Ising frustrated two-leg ladder, with J₁, J₂, J₃, J₄, J₅ and h

Each cell of an infinite frustrated two-leg ladder has spins a and b, each ±1. A prime marks a spin of the previous cell, and a double prime one of the cell before that. The energy is the sum over cells of w = J₁ab + J₂(aa′ + bb′) + J₃(ab′ + ba′) + J₄(aa″ + bb″) + J₅(ab″ + ba″) − h(a + b). Bound the least energy per cell, E₀, over all sequences, for (J₁, J₂, J₃, J₄, J₅, h) = (8, 8, 2, 1, 4, 27), (2, −1, 2, 1, −2, 4) and (5, 5, 1, 6, 3, 10).

Write a cell (a, b) as U = ++, X = +−, Y = −+ or D = −−. A sequence is a walk v → v′ on 16 states, the last two cells, and w(x) is the cost of appending x. For any function u, u(v′) − u(v) telescopes, so E₀ ≥ min [w + u(v′) − u(v)] over all steps. Any cycle's mean cost is an upper bound, and the best u reaches the minimum mean cycle.

For (8, 8, 2, 1, 4, 27), no step is cheaper than appending U to DD, so E₀ ≥ 8 − 16 − 4 − 2 − 8 − 54 = −76. Let fₖ(v) = min [w + fₖ₋₁(v′)], with f₀ = 0, be the least cost of k steps from v.

v | w(U) | w(X) | w(Y) | w(D) | f₁ | f₂ | f₃ | f₄
UU | −16 | −8 | −8 | 32 | −16 | −44 | −74 | −100
UX | −36 | 4 | −20 | 52 | −36 | −66 | −92 | −118
UY | −36 | −20 | 4 | 52 | −36 | −66 | −92 | −118
UD | −56 | −8 | −8 | 72 | −56 | −92 | −108 | −136
XU | −26 | −14 | −2 | 42 | −26 | −50 | −80 | −106
XX | −46 | −2 | −14 | 62 | −46 | −72 | −96 | −126
XY | −46 | −26 | 10 | 62 | −46 | −72 | −98 | −126
XD | −66 | −14 | −2 | 82 | −66 | −102 | −118 | −146
YU | −26 | −2 | −14 | 42 | −26 | −50 | −80 | −106
YX | −46 | 10 | −26 | 62 | −46 | −72 | −98 | −126
YY | −46 | −14 | −2 | 62 | −46 | −72 | −96 | −126
YD | −66 | −2 | −14 | 82 | −66 | −102 | −118 | −146
DU | −36 | −8 | −8 | 52 | −36 | −52 | −80 | −110
DX | −56 | 4 | −20 | 72 | −56 | −82 | −106 | −136
DY | −56 | −20 | 4 | 72 | −56 | −82 | −106 | −136
DD | −76 | −8 | −8 | 92 | −76 | −112 | −128 | −156

Cutting the walk into free pieces of k steps gives E₀ ≥ min fₖ/k = −76, −56, −128/3, −39. Karp's algorithm finds the cycle (UXYUYX), which gives E₀ ≤ −80/3, leaving gaps of 42%, 25%, 13%, 10%. Gaps are relative to the full range of the energy per cell, from the minimum to the maximum mean cycle, 356/3. Take u = min [fₖ + (80/3)k] over k = 0 to 4. Then no excess Δ = w + u(v′) − u(v) + 80/3 is negative:

v | u | Δ(U) | Δ(X) | Δ(Y) | Δ(D)
UU | 0 | 32/3 | 6 | 6 | 20
UX | −38/3 | 10/3 | 24 | 0 | 128/3
UY | −38/3 | 10/3 | 0 | 24 | 128/3
UD | −116/3 | 0 | 28 | 28 | 236/3
XU | 0 | 2/3 | 0 | 12 | 30
XX | −58/3 | 0 | 74/3 | 38/3 | 178/3
XY | −58/3 | 0 | 2/3 | 110/3 | 178/3
XD | −146/3 | 0 | 32 | 44 | 296/3
YU | 0 | 2/3 | 12 | 0 | 30
YX | −58/3 | 0 | 110/3 | 2/3 | 178/3
YY | −58/3 | 0 | 38/3 | 74/3 | 178/3
YD | −146/3 | 0 | 44 | 32 | 296/3
DU | −28/3 | 0 | 46/3 | 46/3 | 148/3
DX | −88/3 | 0 | 122/3 | 50/3 | 238/3
DY | −88/3 | 0 | 50/3 | 122/3 | 238/3
DD | −176/3 | 0 | 48 | 48 | 356/3

Δ vanishes along YX → XU → UX → XY → YU → UY → YX, which repeats (UXYUYX), so E₀ = (2J₃ + 2J₄ − J₁ − 2J₂ − 2J₅ − 2h)/3 = −80/3. No other cycle ties. A cheapest fault, …(UXYUYX) UXYX (UXYUYX)…, pays 2/3 on XY → YX. Now vary J₃ alone. As E₀ is concave, certificates at the crossings and limits (not shown) prove the whole table.

a ground state | E₀ | range
(XY) | 2J₃ − 30 | J₃ ≤ 3/2
(UXYUYX) | (2J₃ − 84)/3 | 3/2 ≤ J₃ ≤ 9/2
(UX) | −25 | 9/2 ≤ J₃ ≤ 19/2
(UUD) | (−56 − 2J₃)/3 | 19/2 ≤ J₃ ≤ 31/2
(X) | 2 − 2J₃ | J₃ ≥ 31/2

For (2, −1, 2, 1, −2, 4), no step is cheaper than appending Y to XY, so E₀ ≥ −2 − 2 − 4 − 2 − 4 = −14.

v | w(U) | w(X) | w(Y) | w(D) | f₁ | f₂ | f₃ | f₄
UU | −6 | −2 | −2 | 10 | −6 | −12 | −18 | −26
UX | −8 | −8 | 4 | 12 | −8 | −16 | −24 | −32
UY | −8 | 4 | −8 | 12 | −8 | −16 | −24 | −32
UD | −10 | −2 | −2 | 14 | −10 | −12 | −20 | −28
XU | −4 | 4 | −8 | 8 | −8 | −16 | −24 | −32
XX | −6 | −2 | −2 | 10 | −6 | −16 | −22 | −32
XY | −6 | 10 | −14 | 10 | −14 | −20 | −30 | −36
XD | −8 | 4 | −8 | 12 | −8 | −16 | −22 | −32
YU | −4 | −8 | 4 | 8 | −8 | −16 | −24 | −32
YX | −6 | −14 | 10 | 10 | −14 | −20 | −30 | −36
YY | −6 | −2 | −2 | 10 | −6 | −16 | −22 | −32
YD | −8 | −8 | 4 | 12 | −8 | −16 | −22 | −32
DU | −2 | −2 | −2 | 6 | −2 | −10 | −18 | −26
DX | −4 | −8 | 4 | 8 | −8 | −14 | −24 | −30
DY | −4 | 4 | −8 | 8 | −8 | −14 | −24 | −30
DD | −6 | −2 | −2 | 10 | −6 | −10 | −16 | −26

So E₀ ≥ min fₖ/k = −14, −10, −10, −9. Karp's algorithm finds the cycle (UXUY), which gives E₀ ≤ −8, leaving gaps of 33%, 11%, 11%, 5.6%. Gaps are relative to the full range, 18. Take u = min [fₖ + 8k] over k = 0 to 4. Then no excess Δ = w + u(v′) − u(v) + 8 is negative:

v | u | Δ(U) | Δ(X) | Δ(Y) | Δ(D)
UU | 0 | 2 | 6 | 6 | 16
UX | 0 | 0 | 0 | 6 | 20
UY | 0 | 0 | 6 | 0 | 20
UD | −2 | 0 | 8 | 8 | 24
XU | 0 | 4 | 12 | 0 | 14
XX | 0 | 2 | 6 | 0 | 18
XY | −6 | 8 | 18 | 0 | 24
XD | 0 | 0 | 12 | 0 | 20
YU | 0 | 4 | 0 | 12 | 14
YX | −6 | 8 | 0 | 18 | 24
YY | 0 | 2 | 0 | 6 | 18
YD | 0 | 0 | 0 | 12 | 20
DU | 0 | 6 | 6 | 6 | 12
DX | 0 | 4 | 0 | 6 | 16
DY | 0 | 4 | 6 | 0 | 16
DD | 0 | 2 | 6 | 6 | 18

Δ vanishes along UY → YU → UX → XU → UY, which repeats (UXUY), so E₀ = 2J₅ − h = −8. The only other such cycle, (XXYY), shares no state with it, so there is no residual entropy. Now vary h ≥ 0 alone.

a ground state | E₀ | range
(XXYY) | −8 | 0 ≤ h ≤ 4
(UXUY) | −4 − h | 4 ≤ h ≤ 6
(U) | 2 − 2h | h ≥ 6

For (5, 5, 1, 6, 3, 10), no step is cheaper than appending U to DD, so E₀ ≥ 5 − 10 − 2 − 12 − 6 − 20 = −45.

v | w(U) | w(X) | w(Y) | w(D) | f₁ | f₂ | f₃ | f₄ | f₅ | f₆
UU | 15 | −5 | −5 | −5 | −5 | −18 | −43 | −54 | −67 | −82
UX | 3 | 3 | −13 | 7 | −13 | −28 | −41 | −52 | −67 | −84
UY | 3 | −13 | 3 | 7 | −13 | −28 | −41 | −52 | −67 | −84
UD | −9 | −5 | −5 | 19 | −9 | −38 | −49 | −62 | −77 | −90
XU | −3 | 1 | −11 | 13 | −11 | −24 | −39 | −52 | −63 | −78
XX | −15 | 9 | −19 | 25 | −19 | −34 | −45 | −58 | −73 | −86
XY | −15 | −7 | −3 | 25 | −15 | −26 | −39 | −54 | −67 | −78
XD | −27 | 1 | −11 | 37 | −27 | −48 | −55 | −68 | −91 | −102
YU | −3 | −11 | 1 | 13 | −11 | −24 | −39 | −52 | −63 | −78
YX | −15 | −3 | −7 | 25 | −15 | −26 | −39 | −54 | −67 | −78
YY | −15 | −19 | 9 | 25 | −19 | −34 | −45 | −58 | −73 | −86
YD | −27 | −11 | 1 | 37 | −27 | −48 | −55 | −68 | −91 | −102
DU | −21 | −5 | −5 | 31 | −21 | −26 | −39 | −64 | −75 | −88
DX | −33 | 3 | −13 | 43 | −33 | −44 | −57 | −72 | −85 | −96
DY | −33 | −13 | 3 | 43 | −33 | −44 | −57 | −72 | −85 | −96
DD | −45 | −5 | −5 | 55 | −45 | −66 | −71 | −84 | −109 | −120

So E₀ ≥ min fₖ/k = −45, −33, −71/3, −21, −109/5, −20. Karp's algorithm finds the cycle (UUDXUYD), which gives E₀ ≤ −95/7, leaving gaps of 46%, 28%, 15%, 11%, 12%, 9.4%. Gaps are relative to the full range, 480/7. Take u = min [fₖ + (95/7)k] over k = 0 to 6. Then no excess Δ = w + u(v′) − u(v) + 95/7 is negative:

v | u | Δ(U) | Δ(X) | Δ(Y) | Δ(D)
UU | −16/7 | 200/7 | 58/7 | 58/7 | 0
UX | −18/7 | 134/7 | 86/7 | 12/7 | 0
UY | −18/7 | 134/7 | 12/7 | 86/7 | 0
UD | −76/7 | 40/7 | 0 | 0 | 16/7
XU | 0 | 58/7 | 12 | 0 | 110/7
XX | −48/7 | 38/7 | 158/7 | 0 | 156/7
XY | −10/7 | 0 | 46/7 | 36/7 | 118/7
XD | −162/7 | 0 | 128/7 | 44/7 | 228/7
YU | 0 | 58/7 | 0 | 12 | 110/7
YX | −10/7 | 0 | 36/7 | 46/7 | 118/7
YY | −48/7 | 38/7 | 0 | 158/7 | 156/7
YD | −162/7 | 0 | 44/7 | 128/7 | 228/7
DU | −68/7 | 0 | 110/7 | 110/7 | 304/7
DX | −136/7 | 0 | 204/7 | 130/7 | 370/7
DY | −136/7 | 0 | 130/7 | 204/7 | 370/7
DD | −288/7 | 0 | 212/7 | 212/7 | 480/7

Δ vanishes along YD → DU → UU → UD → DX → XU → UY → YD, which repeats (UUDXUYD), so E₀ = (3J₁ − 2J₂ − 2J₃ − 10J₄ − 6J₅ − 2h)/7 = −95/7. Other cycles, such as (UUDYUXD), have no excess either. In all, 12 steps on 11 states lie on such cycles. The largest eigenvalue of their adjacency matrix is the root 1.1041 of x⁷ − 2, whose logarithm, 0.099, is the residual entropy per cell. Now vary h ≥ 0 alone.

a ground state | E₀ | range
(UUDD) | −13 | 0 ≤ h ≤ 8
(UUDXUYD) | (−75 − 2h)/7 | 8 ≤ h ≤ 23/2
(UXY) | (−19 − 2h)/3 | 23/2 ≤ h ≤ 22
(UUXY) | 1 − h | 22 ≤ h ≤ 32
(UUX) | (35 − 4h)/3 | 32 ≤ h ≤ 35
(U) | 35 − 2h | h ≥ 35